Weighted clusters for the spin-1/2 Heisenberg model on the square-hexagon-dodecagon lattice with centred dodecagons, J = (1, 1, 1, 1)

Spins 1/2 sit on the infinite square-hexagon-dodecagon lattice with centred dodecagons. Its 2D cell has 13 sites (A, B1 to B12), and B9(1,−1) is B9 shifted by (1,−1) cells. Each cell's 30 bonds form four symmetry classes:
class 1, J₁ = 1: B1–B3, B2–B9(1,−1), B4–B5, B6–B8(1,−1), B7–B12(0,−1), B10–B11(0,−1) (making dimers)
class 2, J₂ = 1: B1–B5, B2–B6, B3–B4, B7–B10, B8–B9, B11–B12 (making dimers)
class 3, J₃ = 1: B1–B2, B3–B7(1,0), B4–B8(1,0), B5–B11, B6–B10, B9–B12 (making dimers)
class 4, J₄ = 1: A–B1, A–B2, A–B3(−1,0), A–B4(−1,0), A–B5, A–B6, A–B7, A–B8, A–B9, A–B10, A–B11, A–B12 (spokes, making twelve-arm stars)
H = Σ J Sᵢ·Sⱼ counts each bond once, with ħ = 1. Bound the ground-state energy per site, e.

Bounds are rounded outwards (lower ones down, upper ones up). Unless stated otherwise, gaps and percentages come from the printed numbers.

Let c₁, c₂, c₃, c₄ be the means of ⟨S·S⟩ over each class. Then e = (6/13)c₁ + (6/13)c₂ + (6/13)c₃ + (12/13)c₄. Adding angular momenta shows c₁ + c₃ ≥ −1 on a two-arm star (B1, B2, B3) and c₂ + 2c₄ ≥ −3/4 on a triangle (A, B1, B5). Multiplying by 6/13 and 6/13 and summing gives e ≥ −0.8077.

Any state bounds e from above. These repeat a unit along the given cell vectors, perhaps with commuting or disjoint gates on top, so that interval arithmetic can evaluate them on the infinite lattice.
optimized unit | repeated by | e ≤
26 unentangled spins | (1,0) (1,−2) | −0.3722
26 spins with 60 commuting gates exp(−iθSᶻSᶻ), one a bond, in local axes | (1,0) (1,−2) | −0.5131
two 13-site clusters | (1,0) (1,−2) | −0.4937
two 13-site clusters joined by six 4-site gates | (1,0) (1,−2) | −0.5411

For Anderson's cluster bound, spread one cell's total couplings, 6 for c₁, 6 for c₂, 6 for c₃ and 12 for c₄, over the matching terms in a cluster, to make an operator W. Averaged over its symmetry copies, ⟨W⟩ = 13e in the ground state, so e ≥ λ/13 for its lowest eigenvalue λ. The weights can be tuned, and other terms added with weights that cancel over equivalent places, since neither changes that average. These are six of 47 clusters tried with tuned weights, each the best trade-off of bound and simplicity in its size range, except V, picked as a weaker contrast:
I, a triangle with four of its twelve neighbours: A, B1, B5, B2, B11, B3, B4
II, B1 with its four neighbours and four further sites: B1, B2, A, B5, B3, B4, B7(1,0), A(1,0), B11
III, B1 with its four neighbours and six further sites: B1, B2, A, B5, B3, B4, B7(1,0), A(1,0), B11, B6, B9(1,−1)
IV, B1 with its four neighbours and eight further sites: B1, B2, A, B5, B3, B4, B7(1,0), A(1,0), B11, B6, B9(1,−1), B10, B12
V, a class-2 bond with its five neighbours and six further sites: B1, B5, A, B3, B4, B2, B11, B6, B12, B7(1,0), B8(1,0), B3(−1,0), B4(−1,0)
VI, a square with its six neighbours and six further sites: B1, B3, B4, B5, A, A(1,0), B2, B11, B7(1,0), B8(1,0), B6(0,1), B10(0,1), B9(1,−1), B12(1,−1), A(0,1), A(1,−1)

The table has certified lower bounds on e, with the number of free weights in brackets. The gap is from a row's best bound to the best trial state's energy, relative to that energy's magnitude, 0.5411.
cluster | sites | bonds by class | equal weights | tuned weights | added pair terms | added four-site terms | gap | seconds
I | 7 | 2+2+2+4 | −0.7298 | −0.6266 (2) | none free | none free | 16% | 0.1
II | 9 | 2+2+3+7 | −0.7275 | −0.6190 (10) | −0.6158 (22) | not run | 14% | 0.3
III | 11 | 3+3+3+8 | −0.7155 | −0.6026 (13) | −0.5980 (34) | not run | 11% | 2
IV | 13 | 3+4+4+10 | −0.7019 | −0.6009 (17) | −0.5953 (49) | not run | 10% | 9
V | 13 | 2+5+4+8 | −0.6942 | −0.6186 (7) | −0.6111 (16) | not run | 13% | 2
VI | 16 | 6+2+6+12 | −0.7620 | −0.6040 (4) | −0.5934 (12) | not run | 9.7% | 25
On VI, tuned weights close 72% of the gap from −0.7620 and added pair terms 4.8%. The 11 sites of III beat the 13 of V by 0.0131.

Number the sites of III from 1 to 11. Each row's terms share its weight evenly.
for | terms | equal weight | mean in a ground state of that W | tuned weight
c₁ | 1–5 | 2 | −0.354 | 3.43
c₁ | 2–11 | 2 | −0.550 | 1.37
c₁ | 4–6 | 2 | −0.359 | 1.2
c₂ | 1–4 | 2 | −0.395 | 3.08
c₂ | 2–10 | 2 | −0.347 | 1.42
c₂ | 5–6 | 2 | −0.429 | 1.5
c₃ | 1–2 | 2 | −0.234 | 3.4
c₃ | 4–9 | 2 | −0.409 | 1.18
c₃ | 5–7 | 2 | −0.379 | 1.42
c₄ | 1–3 | 1.5 | −0.300 | 3.23
c₄ | 2–3 | 1.5 | 0.121 | 2.37
c₄ | 3–4 | 1.5 | 0.180 | 2.21
c₄ | 3–9 | 1.5 | −0.452 | 0.58
c₄ | 3–10 | 1.5 | −0.410 | 0.74
c₄ | 5–8 | 1.5 | 0.224 | 1.64
c₄ | 6–8 | 1.5 | −0.385 | 0.68
c₄ | 7–8 | 1.5 | −0.570 | 0.55
Equal weights let c₄ be −0.570 on 7–8 but 0.224 on the equivalent 5–8. Tuning gives these two terms the weights 0.55 and 1.6, and both means become −0.146 in a mixture of the tuned W's lowest states. For total Sᶻ = 1/2, 3/2, 5/2, 7/2, 9/2, W's lowest levels are −7.8339, −7.8339, −7.6219, −4.6742, −1.1247, and no other sector goes below the least of them. With these rounded weights, interval Cholesky factorization proves W ≥ −7.8339, so e ≥ −0.6027. The table's −0.6026 comes from a separate certificate, with the weights tuned to seven decimals.

That optimum still tells apart operators that the lattice makes equivalent. Added terms equalize the sets (a), (b) and (c) in turn, each the best of up to four tried, using ten of the 21 further free weights.
set | added terms | mean just before its turn | weight
(a) | S·S on 1–7 | 0.137 | 0.04
(a) | S·S on 1–11 | 0.127 | −0.32
(a) | S·S on 2–5 | 0.140 | −0.02
(a) | S·S on 6–9 | 0.164 | 0.3
(a) | S·S on 7–11 | 0.191 | 0
(b) | S·S on 1–9 | 0.157 | −0.75
(b) | S·S on 1–10 | 0.160 | −0.09
(b) | S·S on 2–4 | 0.163 | 0.32
(b) | S·S on 6–7 | 0.196 | 0.52
(c) | S·S on 2–8 | 0.029 | 0.03
(c) | S·S on 3–7 | 0.007 | −0.1
(c) | S·S on 8–9 | 0.094 | 0.24
(c) | S·S on 8–11 | −0.026 | −0.17
The 17 earlier weights are now 4.06, 1.25, 0.69, 2.85, 1.31, 1.84, 3.45, 0.75, 1.8, 3.44, 2.53, 1.83, 0.3, 0.69, 1.96, 0.67, 0.58. With this rounding, W ≥ −7.7881, so e ≥ −0.5991, a gain of 0.0036. With unrounded weights, the three steps bring 49%, 19% and 32% of the gain. The table's −0.5980 comes from a separate certificate, with all 34 free weights tuned to seven decimals.

The best lower bound is the table's entry for VI with added pair terms, whose certificate isn't printed. So −0.5934 ≤ e ≤ −0.5411, which is 0.1689 to 0.2212 below the unentangled state's −0.3722. Diagonalizing 13 sites with periods (1,0) (0,1) gives an uncertified −0.5664.
uncertified mean | optimum of cluster VI | best trial state | difference × coefficient in e
c₁ | −0.4054 | −0.3770 | 0.0131
c₂ | −0.3100 | −0.3468 | −0.0170
c₃ | −0.2833 | −0.2794 | 0.0018
c₄ | −0.1434 | −0.0846 | 0.0543
The last column adds up to 0.0522, which differs from cluster VI's gap of 0.0523 owing to rounding.

Retuning cluster IV, without added terms, at other values of J₂ gives these bounds, beside its uncertified means:
J₂ | e ≥ | c₁ | c₂ | c₃ | c₄
0.25 | −0.5365 | −0.56 | −0.05 | −0.21 | −0.19
0.5 | −0.5477 | −0.52 | −0.15 | −0.25 | −0.17
0.75 | −0.5697 | −0.48 | −0.23 | −0.27 | −0.16
1.25 | −0.6403 | −0.40 | −0.38 | −0.29 | −0.12
1.5 | −0.6874 | −0.36 | −0.44 | −0.27 | −0.10
2 | −0.8036 | −0.30 | −0.56 | −0.21 | −0.05
Used as a trial state at another J₂, the original ground state has energy e + ((6/13)c₂)(J₂ − 1), which can't be below that row's bound. Since e ≤ −0.5411, J₂ = 2 gives c₂ ≥ (−0.8036 + 0.5411)/(6/13) ≥ −0.569 and J₂ = 0.25 gives c₂ ≤ (−0.5365 + 0.5411)/(−9/26) ≤ −0.013.